A moment hierarchy for Ni₁₄ as a triakis octahedron

All 14 sites are Ni²⁺ (s = 1). H = Σ J Sᵢ·Sⱼ over 36 bonds (model values, cm⁻¹):
J = 12 on 2–4, 2–6, 2–8, 2–12, 4–6, 4–10, 4–12, 6–8, 6–10, 8–10, 8–12, 10–12
J = 4 on the path 1–2–…–13, 1–4, 1–12, 2–7, 2–14, 3–6, 4–13, 5–10, 6–9, 8–11, 8–14, 10–13, 12–14
It has 4,782,969 states and 48 site symmetries. Enclose its ground-state energy E₀.

Bounds are rounded outwards (lower ones down, upper ones up). Gaps and percentages come from the printed bounds.

Luttinger–Tisza. As a matrix, J + diag(μ) ⪰ 0 for μ = 2.7 on {1,3,5,7,9,11,13,14} and 24 on {2,4,6,8,10,12}. Then H + ½Σ μSᵢ² is a sum of squares, and E₀ ≥ −½Σ μ s(s+1) = −½(8×2.7×2 + 6×24×2) ≥ −165.60. With s² instead, unentangled states have ⟨H⟩ ≥ −82.80.

Or split H into solvable pieces and their symmetry images, and add up the minima. S(A) sums the spins on the sites A:
  2 S(1,2,4,12)² ≥ 0 [8 images]
  S(2,4,6)² ≥ 0 [8 images]
Pairs in several pieces get their full J: 2×4 + 2×2 = 12 on 2–4 (and pairs equivalent by symmetry). Subtract the squares' s(s+1) terms, 88×2 = 176. So E₀ ≥ −176.

From above, couple spins of sizes a and b to c (a ⊗ b → c), step by step. In a coupled state Sᵢ acts as gᵢS(A) (projection theorem), with g = 1 at first. Joining A to B adds the energy K times the product S(A)·S(B), where K = Σ J gᵢgⱼ over the bonds between them:
  Align S(1,3,5,7,9,11,13,14) to 8: g = 1/8.
  Align S(2,10) to 2: g = 1/2.
  Align S(4,8) to 2: g = 1/2.
  Align S(6,12) to 2: g = 1/2.
  S(2,10) with S(6,12), 2 ⊗ 2 → 2: product (6 − 6 − 6)/2 = −3, K = 4×12×(1/2)×(1/2) = 12, energy −36; g scales by 1/2 and 1/2.
  S(2,6,10,12) with S(4,8), 2 ⊗ 2 → 1: product (2 − 6 − 6)/2 = −5, K = 8×12×(1/4)×(1/2) = 12, energy −60; g scales by 1/2 and 1/2.
  S(1,3,5,7,9,11,13,14) with S(2,4,6,8,10,12), 8 ⊗ 1 → 7: product (56 − 72 − 2)/2 = −9, K = 16×4×(1/8)×(1/8) + 8×4×(1/8)×(1/4) = 2, energy −18.
So E₀ ≤ −36 − 60 − 18 = −114, with S = 7.

Matrix-product states of spin 0 keeping 10, 30, 100 and 300 multiplets (4 s) certify E₀ ≤ −115.65, −117.18, −117.62 and −118.30. From below, minimize ⟨H⟩ over moments that obey ⟨O†O⟩ ≥ 0 for O in a growing span of operators, and two commutator conditions that any ground state meets. Quadratics are Sᵢ·Sⱼ, Sᵢ×Sⱼ and the symmetric traceless tensors SᵢᵃSⱼᵇ (also with i = j). Gaps are relative to the best trial energy, −118.30:
  the identity and the 14 spins, which is Luttinger–Tisza with the best μ (7 moments, <0.1 s): E₀ ≥ −165.34, gap 40%
  + quadratics on the 36 bonds (69 moments, 0.1 s): E₀ ≥ −129.18, gap 9.2%
  + quadratics on 87 pairs within distance 2 (145 moments, 0.3 s): E₀ ≥ −124.53, gap 5.3%
  + quadratics on all 91 pairs (145 moments, 0.3 s): E₀ ≥ −124.45, gap 5.2%
  + ⟨[H, Sᵢ·Sⱼ×Sₖ]⟩ = 0 (145 moments, 0.2 s): E₀ ≥ −124.29, gap 5.1%
  + ⟨[O†, [H, O]]⟩ ≥ 0 (145 moments, 0.6 s): E₀ ≥ −123.61, gap 4.5%
  + Sᵢ(Sⱼ·Sₖ) and Sᵢ·Sⱼ×Sₖ on connected sites (1351 moments, 6 s): E₀ ≥ −120.50, gap 1.9%
So −8.608 ≤ E₀/14 ≤ −8.450. Entanglement gains at least −82.8 + 118.3 = 35.5 cm⁻¹, and the enclosure's width, 2.2, is 6.2% of that.

The quadratics gain 40.89 in reaching −124.45. That bound falls to −133.32 (22% of the gain lost) without Sᵢ·Sⱼ, falls to −154.86 (74% of the gain lost) without Sᵢ×Sⱼ and barely changes without the tensors.

Uncertified mean ⟨Sᵢ·Sⱼ⟩ in the last relaxation (trial state in brackets):
  distance 1: −0.314 (−0.259) on 24 pairs like 1–2, −0.628 (−0.649) on 12 pairs like 2–4
  distance 2: 0.434 (0.364) on 12 pairs like 1–3, −0.297 (−0.429) on 12 pairs like 1–5, 0.223 (0.218) on 24 pairs like 1–6, 0.724 (0.758) on 3 pairs like 2–10
  distance 3: −1.309 (−1.681) on 4 pairs like 1–9
The pieces' gap of 49% arises as the trial state's unrounded correlations give 2 S(1,2,4,12)² ≈ 5.1 against 0 and S(2,4,6)² ≈ 2.1 against 0.

With ⟨H⟩ at most the trial energy, quadratics and commutators certify that in any ground state ⟨Sᵢ·Sⱼ⟩, averaged over the 24 pairs like 1–2, is in [−0.555, −0.153], out of [−2, 1]. Likewise S(S+1) ≤ 59, so the total spin is at most 7.